Freezing one spin at a time: a lower bound for a 12-site piece of the triangular lattice in the attractive Hubbard model

The sites, with one orbital each, lie on a triangular grid:

   1   2   3   4
 5           6   7
   8   9  10
        11  12

The 16 nearest-neighbour bonds are 1–2–3–4, 6–7, 8–9–10–11–12, 1–5, 3–6, 4–6, 4–7, 5–8, 6–10, 9–11 and 10–12. The Hamiltonian is H = −t Σ hᵢⱼ + U Σ nᵢ↑nᵢ↓, where hᵢⱼ = Σσ (c†ᵢσ cⱼσ + h.c.) hops along a bond. Here t = 1 and U = −4, so energies are in units of t.

We bound E₀, the lowest energy of this finite lattice model with eight electrons, from below using only 12×12 matrices.

Bounds are rounded outwards (lower ones down, upper ones up), unless marked “about”. Gaps and percentages come from the printed numbers.

The one-electron levels are −3.005, −2.418, −1.703, −0.971, −0.313, 0.278, 0.424, 0.839, 1.260, 1.670, 1.758 and 2.181, so eight free electrons close a shell below a gap of 0.658. Minimizing the one-body part and the interaction separately gives about −32.19. From above, the best determinant found gives −22.685 and a Lanczos vector of spin 0 over 245,025 determinants gives E₀ ≤ −24.308, a correlation energy of 1.623.

Every multiplet has a state with four electrons of each spin. Write H = H↑ + H↓, where H↑ has the up spins' one-body terms and half of the interaction. The down electrons don't move in H↑ (a Falicov–Kimball model), so its minimum is found by freezing them on four sites, lowering those by 2, and filling the lowest four levels. H↓ has the same minimum. There are 495 patterns, in 255 symmetry classes, and all were bounded in interval arithmetic in <0.01 s. These are the lowest eight and the highest two. A bond is cut if just one of its ends holds a frozen electron.

frozen on | equivalent patterns | bonds cut | moving electrons there | energy ≥
{2, 4, 8, 10} | 2 | 11 | 2.77 | −12.4619
{1, 4, 8, 10} | 2 | 11 | 2.78 | −12.4584
{2, 6, 8, 10} | 1 | 10 | 2.74 | −12.4524
{2, 4, 5, 10} | 2 | 11 | 2.78 | −12.4519
{2, 5, 6, 10} | 2 | 10 | 2.75 | −12.4500
{2, 4, 8, 11} | 1 | 10 | 2.73 | −12.3935
{2, 4, 5, 11} | 2 | 10 | 2.74 | −12.3889
{2, 5, 6, 9} | 2 | 11 | 2.77 | −12.3351
{4, 7, 11, 12} | 1 | 6 | 2.15 | −11.1645
{4, 6, 7, 12} | 2 | 5 | 2.00 | −11.0379

With {2, 4, 8, 10} frozen, the filled levels are −3.920, −3.337, −2.765 and −2.441, and the next is −0.605. No pattern cuts more than its 11 bonds. Before rounding, the filled levels add up to the table's first energy, so E₀ ≥ 2×(−12.4619) = −24.9238. That closes 92% of the distance from −32.19 to the upper bound and leaves 38% of the correlation energy.

Nothing yet makes the frozen and the moving electrons share one density, as the two spins do at Sᶻ = 0 in any multiplet. Adding Σ wᵢ(nᵢ↑ − nᵢ↓) to H↑ and subtracting it from H↓ leaves H unchanged, and keeps the halves mirror images. A moving electron now pays wᵢ and a frozen one −wᵢ. The table gives mean densities per spin and site for the pattern above, each rounded on its own, and tuned values of w, with w₁ = 0.

equivalent sites | frozen | moving | trial state | w
1, 5 | 0 | 0.14 | 0.37 | 0
2, 8 | 1 | 0.78 | 0.54 | 0
3, 9 | 0 | 0.17 | 0.23 | 0.07
4, 11 | 1/2 | 0.39 | 0.32 | −0.1
6, 10 | 1/2 | 0.40 | 0.36 | −0.2
7, 12 | 0 | 0.12 | 0.19 | 0.15

lowest patterns now | bonds cut | filled levels' sum ≥ | Σw over the pattern | energy ≥
{3, 5, 7, 9} | 10 | −12.0551 | 0.29 | −12.3451
{2, 4, 8, 10} | 11 | −12.6449 | −0.3 | −12.3449
{2, 5, 7, 9} | 9 | −12.1228 | 0.22 | −12.3428
{1, 4, 8, 10} | 11 | −12.6428 | −0.3 | −12.3428
{3, 5, 7, 10} | 11 | −12.3228 | 0.02 | −12.3428
{2, 5, 7, 11} | 9 | −12.2924 | 0.05 | −12.3424

So E₀ ≥ 2×(−12.3451) = −24.6902, and the gap shrinks by 38%, to 24% of the correlation energy. For other U and electron numbers N the same steps give:

U | N | a lowest pattern at w = 0 | bonds cut | E₀ ≥ | with tuned w | E₀ ≤ (determinant)
0.5 | 8 | {3, 7, 9, 12} | 10 | −15.688 | −15.561 | −15.505
2 | 8 | {3, 7, 9, 12} | 10 | −14.489 | −14.104 | −13.456
4 | 8 | {3, 7, 9, 12} | 10 | −13.371 | −12.952 | −11.054
8 | 8 | {2, 3, 7, 12} | 7 | −12.146 | −11.740 | −8.279
16 | 8 | {1, 5, 7, 12} | 6 | −11.337 | −10.836 | −7.094
−4 | 2 | {6} | 4 | −7.473 | −7.209 | −6.675
−4 | 4 | {6, 10} | 6 | −14.244 | −13.957 | −12.907
−4 | 6 | {1, 6, 10} | 8 | −19.851 | −19.551 | −17.929
−4 | 10 | {1, 3, 7, 8, 10} | 13 | −29.498 | −29.347 | −26.960
−4 | 12 | {2, 3, 5, 7, 9, 12} | 12 | −33.232 | −32.802 | −30.534
−4 | 14 | {1, 2, 3, 7, 8, 9, 12} | 10 | −36.366 | −35.998 | −33.830